Bosons with frustrated hopping on the zigzag chain at fixed chemical potential: moment bootstrap

Each site of the infinite zigzag chain (short bonds join i to i + 1, and long bonds i to i + 2) holds any number of bosons, n = b†b. A site has 2 short bonds and 2 long bonds.
H = Σ_short (b_i†b_j + h.c.) + ½ Σ_long (b_i†b_j + h.c.) + (5/2) Σ n_i(n_i − 1) − (3/2) Σ n_i.
Bound e, the lowest energy per site over all particle numbers.

Bounds and proved ranges are rounded outwards (lower ends down, upper ends up). Gaps come from the rounded bounds.

For a first lower bound, dropping (b_i + b_j)†(b_i + b_j) ≥ 0 from every bond leaves (5/2)n(n − 1) − (9/2)n on each site. For n = 0, 1, 2, … this convex function starts 0, −9/2, −4, 3/2, so e ≥ −9/2.

Trial states give the upper bounds −1.7371 from a mean-field product with ⟨n⟩ = 0.97 and |⟨b⟩| = 0.75; −1.9049 from a product of clusters of 3 sites; −1.8714, −2.0427, −2.0678 and −2.0685 from matrix-product states of bond dimension 2, 4, 8 and 12.

The bootstrap works with the moments of a large periodic lattice's ground state, which stays a ground state when averaged over the space group, complex conjugation and the global phase. Let 1 be a neighbour of site 0 across a short bond and 2 be a neighbour across a long bond, and average over the choices. Then
e = −(3/2)⟨n⟩ + (5/2)⟨b†²b²⟩ + 2⟨b₀†b₁⟩ + ⟨b₀†b₂⟩.
Minimizing this under constraints that the ground state obeys gives a lower bound. For any operators O, the matrix ⟨O†O′⟩ is positive (positivity), and ⟨[H, O]⟩ = 0 (stationarity). As no O can lower the energy, the matrix G(O, O′) = ½⟨O†[H, O′] + O′†[H, O]⟩ is positive too (stability). For example,
G(b, b) = (3/2)⟨n⟩ − 5⟨b†²b²⟩ − 2⟨b₀†b₁⟩ − ⟨b₀†b₂⟩
G(b†, b†) = −3/2 + (17/2)⟨n⟩ + 5⟨b†²b²⟩ + 2⟨b₀†b₁⟩ + ⟨b₀†b₂⟩
G(n, n) = −2⟨b₀†b₁⟩ − ⟨b₀†b₂⟩
G(b², b²) = −2⟨b†²b²⟩ − 10⟨b†³b³⟩ − 4⟨b₀†²b₀b₁⟩ − 2⟨b₀†²b₀b₂⟩
G(b†b², b†b²) = −(7/2)⟨b†²b²⟩ − (27/2)⟨b†³b³⟩ − 5⟨b†⁴b⁴⟩ − 4⟨b₀†²b₀b₁⟩ − 2⟨b₀†²b₀b₂⟩ − 2⟨b₀†³b₀²b₁⟩ − ⟨b₀†³b₀²b₂⟩
G(b†², b†²) = 4 + 68⟨n⟩ + 62⟨b†²b²⟩ + 10⟨b†³b³⟩ + 8⟨b₀†b₁⟩ + 4⟨b₀†b₂⟩ + 4⟨b₀†²b₀b₁⟩ + 2⟨b₀†²b₀b₂⟩
G(b, b†b²) = −(7/2)⟨b†²b²⟩ − 5⟨b†³b³⟩ − 2⟨b₀†²b₀b₁⟩ − ⟨b₀†²b₀b₂⟩

The first rung is positivity for the operators 1, b₀², b₀³, and b, b† and n on site 0 and its 4 neighbours. Later rungs add stationarity and stability, which grow with the moments in use, and these groups of operators with their adjoints (not counting any that the first rung has):
hops (8 operators): b_i†b_j, n_j on bonds at site 0
far (48 operators): b within seven steps
two-step (20 operators): b_i†b_k for two-step paths that contain site 0, other than the hops
cubics (42 operators): b_i, n_i b_i, n_i b_j, b_i†b_j² on the hops' bonds
pairs (17 operators): b_i², b_i b_j there
quartics (25 operators): b_i†²b_i², b_i†²b_i b_j, n_i n_j there
integers: ⟨O†(n₀ − m)(n₀ − m − 1)O′⟩ is positive, for m = 0…3 and O of degree 2 or less
Each dual certificate is checked in interval arithmetic. Its residual is controlled by a priori bounds ⟨b†ᵏbᵏ⟩ ≤ 1.9, 1.8, 1.5, 1.7, … for k = 1, 2, …, which follow from G(bᵏ, bᵏ) ≥ 0.

Each row keeps the earlier constraints. Where there was a choice, the first column shows the gap that each candidate would leave, and the best was taken. Gaps to −2.0685 are relative to the size of the best trial state's hopping energy, which is 0.890.
gap if added | added | moments | largest matrix | e ≥ | gap | seconds (other candidates excluded)
– | first rung | 11 | 6 | −3.0251 | 107% | 0.02
– | stationarity and stability | 17 | 6 | −3.0251 | 107% | 0.02
hops 37%, far 107%, two-step 63%, cubics 37%, pairs 107%, quartics 105%, integers 105% | cubics | 95 | 26 | −2.3994 | 37% | 0.06
hops 24%, far 33%, two-step 28%, pairs 36%, quartics 26%, integers 23% | integers | 132 | 26 | −2.2768 | 23% | 0.1
hops 20%, far 16%, two-step 21%, pairs 23%, quartics 23% | far | 298 | 50 | −2.2141 | 16% | 0.5
hops 15%, two-step 15%, pairs 14%, quartics 14% | pairs | 335 | 50 | −2.1947 | 14% | 1
hops 14%*, two-step 14%, quartics 13% | quartics | 383 | 50 | −2.1829 | 13% | 0.7
hops 7.9%, two-step 9.6% | hops | 1099 | 50 | −2.1384 | 7.9% | 5
– | two-step | 1191 | 59 | −2.1028 | 3.9% | 7
The last rung has 175 stationarity equations. Its gap is 21% without stability, 13%* without quartics, 9.6% without hops, 7.9% without two-step, 6.4% without cubics, 5.3% without far, 4.4% without stationarity, 4.1% without integers and still 3.9% without pairs. An asterisk means that the solver stalled short of the optimum, and the entry is the best that was certified with those constraints or some of them.

Some optimal moments of the first and last rungs follow. They are uncertified, and quantities at an optimum use their unrounded values. Extremizing a moment on the last rung, with the energy held below the best trial state's, proves a range for it. A dash marks a first-rung moment that isn't in e, or a range that wasn't calculated.
moment | first rung | last rung | proved range
⟨n⟩ | 1.10 | 1.00 | 0.93 to 1.08
⟨b†²b²⟩ | 0.11 | 0.15 | 0.10 to 0.26
⟨b₀†b₁⟩ | −0.55 | −0.37 | −0.47 to −0.28
⟨b₀†b₂⟩ | −0.550 | −0.231 | –
⟨n₀n₁⟩ | – | 0.957 | –
⟨b†³b³⟩ | – | 0.010 | –
At the last optimum, G(b, b†b²)² ≤ G(b, b) G(b†b², b†b²) reads 0.0733² ≤ 1.72 × 0.393. The bounds leave open whether the density is exactly 1. In all, −2.1028 ≤ e ≤ −2.0685. Fitted to the last rung's moments, the operator A ≈ b₀ + 1.45n₀b₀ + 0.85 Σ_short b_j + 0.48 Σ_long b_j − 0.041n₀ Σ_short b_j − 0.011n₀ Σ_long b_j + 1.08 Σ_short n_j b_j − 0.26 Σ_long n_j b_j has ⟨A†A⟩ = 0.031 before rounding, against 1.0 for its first term alone, so its square is a nearly tight constraint.

With stationarity, stability, cubics, integers and far added, at other chemical potentials:
coefficient of Σ n | e ≥ | trial state's e | ⟨n⟩
−1/4 | −0.98 | −0.82 | 0.55 to 1.06
−11/4 | −3.62 | −3.31 | 0.96 to 1.53
−4 | −5.32 | −4.87 | 1.13 to 1.84